Local energies for the spin-1/2 XXZ model on a graph of seven sites and eleven bonds

The bonds ⟨ij⟩ are 1–2, 1–3, 1–4, 2–3, 2–5, 3–5, 4–6, 4–7, 5–6, 5–7, 6–7. H = Σ J [Δ SᵢᶻSⱼᶻ − SᵢˣSⱼˣ − SᵢʸSⱼʸ], in the sector whose total Sᶻ is N below its maximum. Enclose the lowest eigenvalue E₀ for
  (a) N = 3; J = 8 on 2–3, 6–7 and 4 elsewhere; Δ = −1/2
  (b) N = 3; J = 4; Δ = 1/2

Bounds are rounded outwards (lower ones down, upper ones up). Percentages come from the rounded numbers as printed.

(a) No off-diagonal element is positive, so by Perron–Frobenius some ground state is nonnegative and has every symmetry. Up to the site permutations (1 4)(2 6 3 7) and (2 3), the amplitudes (with their weights) are ψ₁ on ↓↓↓↑↑↑↑ (2), ψ₂ on ↓↓↑↓↑↑↑ (4), ψ₃ on ↓↓↑↑↓↑↑ (4), ψ₄ on ↓↓↑↑↑↓↑ (8), ψ₅ on ↓↑↑↓↓↑↑ (1), ψ₆ on ↓↑↑↑↓↓↑ (4), ψ₇ on ↓↑↑↑↑↓↓ (2), ψ₈ on ↑↓↓↑↓↑↑ (2), ψ₉ on ↑↓↓↑↑↓↑ (4), ψ₁₀ on ↑↓↑↑↓↓↑ (4). The weight w counts the configurations that share an amplitude. H is symmetric for the squared norm Σ wψ², and ⟨H⟩ = Σ wψ(Hψ)/Σ wψ². On the amplitudes, H acts as
  (Hψ)₁ = −(7/2)ψ₁ − 4ψ₃ − 2ψ₇
  (Hψ)₂ = −(9/2)ψ₂ − 4ψ₄ − 2ψ₅ − 2ψ₇
  (Hψ)₃ = −2ψ₁ − (7/2)ψ₃ − 4ψ₄ − 2ψ₆ − 2ψ₈
  (Hψ)₄ = −2ψ₂ − 2ψ₃ − (15/2)ψ₄ − 2ψ₆ − 2ψ₉
  (Hψ)₅ = −8ψ₂ + (3/2)ψ₅ − 8ψ₆
  (Hψ)₆ = −2ψ₃ − 4ψ₄ − 2ψ₅ − (3/2)ψ₆ − 2ψ₇ − 4ψ₁₀
  (Hψ)₇ = −2ψ₁ − 4ψ₂ − 4ψ₆ + (1/2)ψ₇ − 4ψ₉
  (Hψ)₈ = −4ψ₃ − (5/2)ψ₈ − 4ψ₉
  (Hψ)₉ = −4ψ₄ − 2ψ₇ − 2ψ₈ − (5/2)ψ₉ − 4ψ₁₀
  (Hψ)₁₀ = −4ψ₆ − 4ψ₉ − (13/2)ψ₁₀
The row sums are −19/2, −25/2, −27/2, −31/2, −29/2, −31/2, −27/2, −21/2, −29/2, −29/2, so E₀ ≥ −31/2 (Gershgorin).

For any positive ψ, the lowest level is a weighted average of the entry-by-entry ratios Hψ/ψ, as the overlap of ψ with that nonnegative ground state shows. So the least ratio is a lower bound (Barta), while ⟨H⟩ is an upper bound. ψ = (3, 5, 5, 6, 6, 6, 5, 4, 6, 6) gives Hψ = (−81/2, −137/2, −135/2, −89, −79, −89, −143/2, −54, −81, −87), with ratios of about −13.5, −13.7, −13.5, −14.83, −13.17, −14.83, −14.3, −13.5, −13.5, −14.5. The least gives E₀ ≥ −89/6 ≥ −14.8334, and ⟨H⟩ = (−243 − 1370 − 1350 − 4272 − 474 − 2136 − 715 − 432 − 1944 − 2088)/(18 + 100 + 100 + 288 + 36 + 144 + 50 + 32 + 144 + 144) = −313/22 ≤ −14.2272.

ψ = (9, 15, 15, 20, 18, 20, 16, 12, 19, 20) gives Hψ = (−247/2, −431/2, −429/2, −288, −253, −288, −226, −166, −527/2, −286), with ratios of about −13.72, −14.37, −14.3, −14.4, −14.06, −14.4, −14.125, −13.83, −13.87, −14.3. The least gives E₀ ≥ −72/5 = −14.4, and ⟨H⟩ = (−2223 − 12930 − 12870 − 46080 − 4554 − 23040 − 7232 − 3984 − 20026 − 22880)/(162 + 900 + 900 + 3200 + 324 + 1600 + 512 + 288 + 1444 + 1600) ≤ −14.2560.

Hence −14.4 ≤ E₀ ≤ −14.2560, a gap of 1.3% of the trial energy's depth below the best unsymmetrized configuration (at −7/2). Numerically (uncertified) E₀ ≈ −14.2603, so the lower bound has 97% of the slack.

(b) Now
  (Hψ)₁ = (5/2)ψ₁ − 4ψ₃ − 2ψ₇
  (Hψ)₂ = −(3/2)ψ₂ − 4ψ₄ − 2ψ₅ − 2ψ₇
  (Hψ)₃ = −2ψ₁ − (5/2)ψ₃ − 4ψ₄ − 2ψ₆ − 2ψ₈
  (Hψ)₄ = −2ψ₂ − 2ψ₃ − (15/2)ψ₄ − 2ψ₆ − 2ψ₉
  (Hψ)₅ = −8ψ₂ − (5/2)ψ₅ − 8ψ₆
  (Hψ)₆ = −2ψ₃ − 4ψ₄ − 2ψ₅ − (9/2)ψ₆ − 2ψ₇ − 4ψ₁₀
  (Hψ)₇ = −2ψ₁ − 4ψ₂ − 4ψ₆ − (3/2)ψ₇ − 4ψ₉
  (Hψ)₈ = −4ψ₃ + (3/2)ψ₈ − 4ψ₉
  (Hψ)₉ = −4ψ₄ − 2ψ₇ − 2ψ₈ − (7/2)ψ₉ − 4ψ₁₀
  (Hψ)₁₀ = −4ψ₆ − 4ψ₉ − (9/2)ψ₁₀
The row sums are −7/2, −19/2, −25/2, −31/2, −37/2, −37/2, −31/2, −13/2, −31/2, −25/2, so E₀ ≥ −37/2.

ψ = (1, 2, 2, 3, 4, 4, 3, 2, 3, 3) gives Hψ = (−23/2, −29, −31, −89/2, −58, −60, −85/2, −17, −89/2, −83/2), with ratios of about −11.5, −14.5, −15.5, −14.83, −14.5, −15, −14.17, −8.5, −14.83, −13.83. The least gives E₀ ≥ −31/2 = −15.5, and ⟨H⟩ = (−23 − 232 − 248 − 1068 − 232 − 960 − 255 − 68 − 534 − 498)/(2 + 16 + 16 + 72 + 16 + 64 + 18 + 8 + 36 + 36) = −29/2 = −14.5.

ψ = (4, 10, 10, 15, 20, 20, 14, 6, 14, 14) gives Hψ = (−58, −143, −145, −441/2, −290, −294, −205, −87, −205, −199), with ratios of about −14.5, −14.3, −14.5, −14.7, −14.5, −14.7, −14.64, −14.5, −14.64, −14.21. The least gives E₀ ≥ −147/10 = −14.7, and ⟨H⟩ = (−464 − 5720 − 5800 − 26460 − 5800 − 23520 − 5740 − 1044 − 11480 − 11144)/(32 + 400 + 400 + 1800 + 400 + 1600 + 392 + 72 + 784 + 784) = −1429/98 ≤ −14.5816.

Hence −14.7 ≤ E₀ ≤ −14.5816, a gap of 0.98% of the trial energy's depth below the best unsymmetrized configuration (at −5/2). Numerically E₀ ≈ −14.5841, so the lower bound has 98% of the slack.